Weighted cluster bounds for the t–J model on the diamond chain with flux π at n = 8/9

Spin-½ electrons move on an infinite one-dimensional lattice with sites A, B and C in each cell, and the operators c are projected so that no site is doubly occupied. Each cell's bonds, with the far end's cell offset in brackets, are A–B, A–C, B–A(1), with t = 1; C–A(1), with t = −1. Coordination numbers are 4 for A, and 2 for B and C.

  H = Σ_bonds [−t T_ij + J(S_i·S_j − (1/4) n_i n_j)],

with T_ij = Σ_σ (c†_iσ c_jσ + h.c.), n_i = n_i↑ + n_i↓ and S_i the spin at i. Here J = 0.2. There are n = 8/9 electrons per site, or 8/3 per cell, and e is the ground-state energy per site. How well do clusters of 2 to 10 sites bound e from below?

Bounds are rounded outwards (lower ones down, upper ones up), and levels are rounded down unless marked “about”. Unless stated otherwise, gaps and percentages come from the printed numbers.

Single bonds. Sharing each site's terms equally among its bonds writes H − μ Σ n_i, with μ = 2.3, as a sum of two-site operators h.
  4 per cell (1 = A, 2 = B): h = −T_12 + 0.2 S_1·S_2 − 0.05 n_1 n_2 − 0.575 n_1 − 1.15 n_2. With N = 0 to 2 electrons the lowest levels are 0, −0.8625 − 0.1625√41 ≥ −1.9031 and −1.925.
A cell has ⟨Σ n_i⟩ = 8/3, so e ≥ [4 × (−1.925) + 2.3 × 8/3]/3 ≥ −0.5223.

Upper bounds come from trial states. Uncorrelated sites, filled at random, have energy −64/1215. A Fermi sea with one fixed spin direction on each site in a tripled cell (a net spin of 0.22 per site, densities that differ by up to 0.51 on equivalent sites) gives e ≤ −0.30562. Matrix-product states of bond dimension 16, 40 and 100 give e ≤ −0.39414, −0.39571 and −0.39578. A gap is the distance from a lower bound to −0.39578, relative to the energy −64/1215 + 0.39578 ≈ 0.34311 gained over the uncorrelated sites.

Anderson's clusters. Averaging a ground state over the lattice's symmetries keeps its energy and gives equivalent terms equal means. The equivalent sites are B ~ C. Symmetries may change signs of c, so within a type a hopping on a bond of opposite t counts with a minus sign. So if a cluster operator h has the same total coefficient, for each type of term, as one cell of H − μ Σ n_i, then 3e − (8/3)μ = ⟨h⟩, which is at least the lowest level λ of h over all sectors of particle number and Sᶻ. Each bound has its own best μ, and a cluster's means refer to a mixture of the lowest states of h with the right density. The table gives the lower bound on e when each total is shared equally, and when the shares are optimized. Sites are named by position, so B1 is site B of cell 1.
row | sites | shape | bonds | largest sector | equal weights | optimized | gap | seconds
(a) | A0 B0 C0 | path | 2 | 6 | −0.47061 | −0.47061 | 22% | <0.1
(b) | A0 B0 A1 | path | 2 | 6 | −0.47543 | −0.47543 | 23% | <0.1
(c) | A0 B0 C0 A1 | 4-ring | 4 | 12 | −0.43848 | −0.43848 | 12% | <0.1
(d) | A0 B0 C0 A1 B1 | 4-ring, one dangling site | 5 | 30 | −0.45114 | −0.42961 | 9.9% | 0.1
(e) | A0 B0 C0 A1 B1 C1 | 4-ring, two dangling sites | 6 | 90 | −0.45050 | −0.41521 | 5.7% | 0.2
(f) | A0 B0 C0 A1 B1 C1 A2 | two 4-rings | 8 | 210 | −0.44895 | −0.40933 | 3.9% | 0.4
(g) | A0 B0 C0 A1 B1 C1 A2 B2 | two 4-rings, one dangling site | 9 | 560 | −0.44496 | −0.40736 | 3.4% | 2
(h) | A0 B0 C0 A1 B1 C1 A2 B2 C2 | two 4-rings, two dangling sites | 10 | 1680 | −0.44078 | −0.40518 | 2.7% | 3
(i) | A0 B0 C0 A1 B1 C1 A2 B2 C2 A3 | three 4-rings | 12 | 4200 | −0.43148 | −0.40127 | 1.6% | 25
With equal weights (d), (e), (f), (g) and (h) each lose to some smaller cluster. Optimized, (d) with 5 sites beats every equal-weight row.

Number the sites as listed, from 1. Row (d) has bonds 12 13 24 34 45. Its optimized weights, at μ = 2.25, round to
  h = −0.85 T_12 − 0.85 T_13 − 0.98 T_24 + 0.98 T_34 − 0.34 T_45 + 0.05 S_1·S_2 + 0.05 S_1·S_3 + 0.25 S_2·S_4 + 0.25 S_3·S_4 + 0.2 S_4·S_5 + 0.05 n_1 n_2 − 0.19 n_1 n_3 − 0.2 n_2 n_4 − 0.34 n_3 n_4 + 0.48 n_4 n_5 − 0.97 n_1 − 1.28 n_4 − 2.03 n_2 − 1.65 n_3 − 0.82 n_5.
With 0, 1, 2, … electrons the lowest levels are about 0.00, −3.04, −5.75, −6.92, −7.292, −7.287. The proved minimum gives e ≥ [−7.29180 + 2.25 × 8/3]/3 = −0.43060. A separate certificate, not shown, has less rounded coefficients, and its own minimum over all particle numbers gives −0.42961.

Row (e) has bonds 12 13 24 34 45 46. In its certificate, at μ = 2.24, h is the sum over rows of the coefficient times the average of the operators.
operators | equal share | mean at equal shares (uncertified) | optimized coefficient, rounded
T_ij, total −4:
  T_12 | 1/6 | 0.20 | −0.84
  T_13 | 1/6 | 0.20 | −0.84
  T_24 | 1/6 | 0.32 | −0.94
  −T_34 | 1/6 | 0.32 | −0.94
  T_45, T_46 | 1/3 | 0.22 | −0.44
S_i·S_j, total 0.8:
  S_1·S_2 | 1/6 | −0.41 | 0.01
  S_1·S_3 | 1/6 | −0.41 | 0
  S_2·S_4 | 1/6 | −0.13 | 0.2
  S_3·S_4 | 1/6 | −0.13 | 0.2
  S_4·S_5, S_4·S_6 | 1/3 | −0.27 | 0.39
n_i n_j, total −0.2:
  n_1 n_2 | 1/6 | 0.79 | 0.08
  n_1 n_3 | 1/6 | 0.79 | −0.29
  n_2 n_4 | 1/6 | 0.65 | −0.28
  n_3 n_4 | 1/6 | 0.65 | −0.53
  n_4 n_5, n_4 n_6 | 1/3 | 0.72 | 0.82
n_i on A, total −2.24:
  n_1 | 1/2 | 0.91 | −0.88
  n_4 | 1/2 | 0.77 | −1.36
n_i on B and C, total −4.48:
  n_2 | 1/4 | 0.88 | −1.99
  n_3 | 1/4 | 0.88 | −1.38
  n_5, n_6 | 1/2 | 0.95 | −1.11
The levels are about 0.00, −2.97, −5.55, −6.77, −7.03, −7.219, −7.220. The proved minimum gives e ≥ [−7.22022 + 2.24 × 8/3]/3 ≥ −0.41563. A separate certificate with less rounded coefficients gives −0.41521. Equal weights let ⟨S_3·S_4⟩ exceed ⟨S_1·S_3⟩ by 0.28, and the optimum brings both to about −0.23.

Reweighting (e) gains 0.03529, or 64% of its gap at equal weights. By the unrounded bounds of separate runs, reweighting only n_i n_j gives 58% of that gain, only n_i gives 58%, only S_i·S_j gives 43% and only T_ij gives 41%. Reweighting all but n_i n_j gives over 99%, all but n_i gives over 99%, all but S_i·S_j gives 64% and all but T_ij gives 95%.

The gap 0.01943 of (e) splits among the terms of H by the difference of their uncertified means (each T as on the first bond of its type):
term | coefficient per site | mean in the bound | in the best trial state | part of the gap
T_ij | −4/3 | 0.22715 | 0.21323 | 0.0186
S_i·S_j | 4/15 | −0.23303 | −0.22953 | 0.0009
n_i n_j | −1/15 | 0.75303 | 0.75406 | −0.0001

Result: −0.40127 ≤ e ≤ −0.39578, a gap of 1.6%. The lower bound comes from row (i), by a separate certificate that is not shown. The best mean-field energy found, −0.30562, is too high by 0.09016 to 0.09565.